Temple's inequality for the Ising model in a tilted field on a triangle

The bonds ⟨ij⟩ are 1–2, 1–3, 2–3. With Pauli matrices, H = Σ J ZᵢZⱼ − Σ h Xᵢ − Σ b Zᵢ. Enclose the lowest eigenvalue E₀ for
  (a) J = −1; h = 2; b = 2
  (b) J = 1; h = 2; b = 2
  (c) J = 1; h = 1; b = 2

Bounds on energies and overlaps are rounded outwards (lower ones down, upper ones up). Percentages come from the rounded numbers as printed.

(a) No off-diagonal element is positive, so by Perron–Frobenius some ground state is nonnegative and has every symmetry. Up to the site permutations (1 2 3) and (1 2), the amplitudes (with their weights) are ψ₁ on ↑↑↑ (1), ψ₂ on ↓↑↑ (3), ψ₃ on ↓↓↑ (3), ψ₄ on ↓↓↓ (1). The weight w counts the configurations that share an amplitude. H is symmetric for the squared norm Σ wψ², and ⟨H⟩ = Σ wψ(Hψ)/Σ wψ². On the amplitudes, H acts as
  (Hψ)₁ = −9ψ₁ − 6ψ₂
  (Hψ)₂ = −2ψ₁ − ψ₂ − 4ψ₃
  (Hψ)₃ = −4ψ₂ + 3ψ₃ − 2ψ₄
  (Hψ)₄ = −6ψ₃ + 3ψ₄

Delete row and column 1. What is left maps (5, 4, 4) to (−21, −16, −12), so none of its levels is below the smallest entry-by-entry ratio of the second vector to the first (Barta). By interlacing, the second level of these equations is at least β = −21/5. Then ⟨(H − E₀)(H − β)⟩ ≥ 0 gives E₀ ≥ ⟨H⟩ − σ²/(β − ⟨H⟩), for a state of variance σ² with ⟨H⟩ < β (Temple), while E₀ ≤ ⟨H⟩.

ψ = (4, 1, 0, 0) has Hψ = (−42, −9, −4, 0), and
  ⟨ψ|ψ⟩ = 16 + 3 = 19
  ⟨ψ|Hψ⟩ = −168 − 27 = −195
  ⟨Hψ|Hψ⟩ = 1764 + 243 + 48 = 2055
So ⟨H⟩ = −195/19 ≤ −10.2631 and σ² = 2055/19 − (195/19)² ≈ 2.8255. In terms of the three sums, Temple's bound is (β⟨ψ|Hψ⟩ − ⟨Hψ|Hψ⟩)/(β⟨ψ|ψ⟩ − ⟨ψ|Hψ⟩), so E₀ ≥ [−(21/5)·(−195) − 2055]/[−(21/5)·19 + 195] = −515/48 ≥ −10.7292.

ψ = (12, 3, 1, 0) has Hψ = (−126, −31, −9, −6), and
  ⟨ψ|ψ⟩ = 144 + 27 + 3 = 174
  ⟨ψ|Hψ⟩ = −1512 − 279 − 27 = −1818
  ⟨Hψ|Hψ⟩ = 15876 + 2883 + 243 + 36 = 19038
So ⟨H⟩ = −1818/174 = −303/29 ≤ −10.4482 and σ² = 19038/174 − (1818/174)² ≈ 0.2473. Then E₀ ≥ [−(21/5)·(−1818) − 19038]/[−(21/5)·174 + 1818] = −4751/453 ≥ −10.4879. This state's squared overlap with the ground state is at least (β − ⟨H⟩)/(β − E₀) (Eckart), and so by the lower bound at least 0.993.

Hence −10.4879 ≤ E₀ ≤ −10.4482, a gap of 2.7% of the trial energy's depth below the best unsymmetrized configuration (at −9). Numerically (uncertified) E₀ ≈ −10.4648, so the lower bound has 58% of the slack.

(b) Now
  (Hψ)₁ = −3ψ₁ − 6ψ₂
  (Hψ)₂ = −2ψ₁ − 3ψ₂ − 4ψ₃
  (Hψ)₃ = −4ψ₂ + ψ₃ − 2ψ₄
  (Hψ)₄ = −6ψ₃ + 9ψ₄

Delete row and column 2. What is left maps (1, 1, 1) to (−3, −1, 3), so β = −3.

ψ = (3, 2, 1, 0) has Hψ = (−21, −16, −7, −6), and
  ⟨ψ|ψ⟩ = 9 + 12 + 3 = 24
  ⟨ψ|Hψ⟩ = −63 − 96 − 21 = −180
  ⟨Hψ|Hψ⟩ = 441 + 768 + 147 + 36 = 1392
So ⟨H⟩ = −180/24 = −15/2 = −7.5 and σ² = 1392/24 − (180/24)² = 1.75. Then E₀ ≥ [−3·(−180) − 1392]/[−3·24 + 180] = −71/9 ≥ −7.8889.

ψ = (13, 10, 5, 2) has Hψ = (−99, −76, −39, −12), and
  ⟨ψ|ψ⟩ = 169 + 300 + 75 + 4 = 548
  ⟨ψ|Hψ⟩ = −1287 − 2280 − 585 − 24 = −4176
  ⟨Hψ|Hψ⟩ = 9801 + 17328 + 4563 + 144 = 31836
So ⟨H⟩ = −4176/548 = −1044/137 ≤ −7.6204 and σ² = 31836/548 − (4176/548)² ≈ 0.0238. Then E₀ ≥ [−3·(−4176) − 31836]/[−3·548 + 4176] = −1609/211 ≥ −7.6256. This state's squared overlap with the ground state is at least 0.998.

Hence −7.6256 ≤ E₀ ≤ −7.6204, a gap of 0.11% of the trial energy's depth below the best unsymmetrized configuration (at −3). Numerically E₀ ≈ −7.62177, so the lower bound has 74% of the slack.

(c) Now
  (Hψ)₁ = −3ψ₁ − 3ψ₂
  (Hψ)₂ = −ψ₁ − 3ψ₂ − 2ψ₃
  (Hψ)₃ = −2ψ₂ + ψ₃ − ψ₄
  (Hψ)₄ = −3ψ₃ + 9ψ₄

Delete row and column 2. What is left maps (1, 1, 1) to (−3, 0, 6), so β = −3.

ψ = (4, 3, 1, 0) has Hψ = (−21, −15, −5, −3), and
  ⟨ψ|ψ⟩ = 16 + 27 + 3 = 46
  ⟨ψ|Hψ⟩ = −84 − 135 − 15 = −234
  ⟨Hψ|Hψ⟩ = 441 + 675 + 75 + 9 = 1200
So ⟨H⟩ = −234/46 = −117/23 ≤ −5.0869 and σ² = 1200/46 − (234/46)² ≈ 0.2098. Then E₀ ≥ [−3·(−234) − 1200]/[−3·46 + 234] = −83/16 = −5.1875.

ψ = (16, 11, 4, 1) has Hψ = (−81, −57, −19, −3), and
  ⟨ψ|ψ⟩ = 256 + 363 + 48 + 1 = 668
  ⟨ψ|Hψ⟩ = −1296 − 1881 − 228 − 3 = −3408
  ⟨Hψ|Hψ⟩ = 6561 + 9747 + 1083 + 9 = 17400
So ⟨H⟩ = −3408/668 = −852/167 ≤ −5.1017 and σ² = 17400/668 − (3408/668)² ≈ 0.0196. Then E₀ ≥ [−3·(−3408) − 17400]/[−3·668 + 3408] = −46/9 ≥ −5.1112. This state's squared overlap with the ground state is at least 0.995.

Hence −5.1112 ≤ E₀ ≤ −5.1017, a gap of 0.45% of the trial energy's depth below the best unsymmetrized configuration (at −3). Numerically E₀ ≈ −5.10446, so the lower bound has 71% of the slack.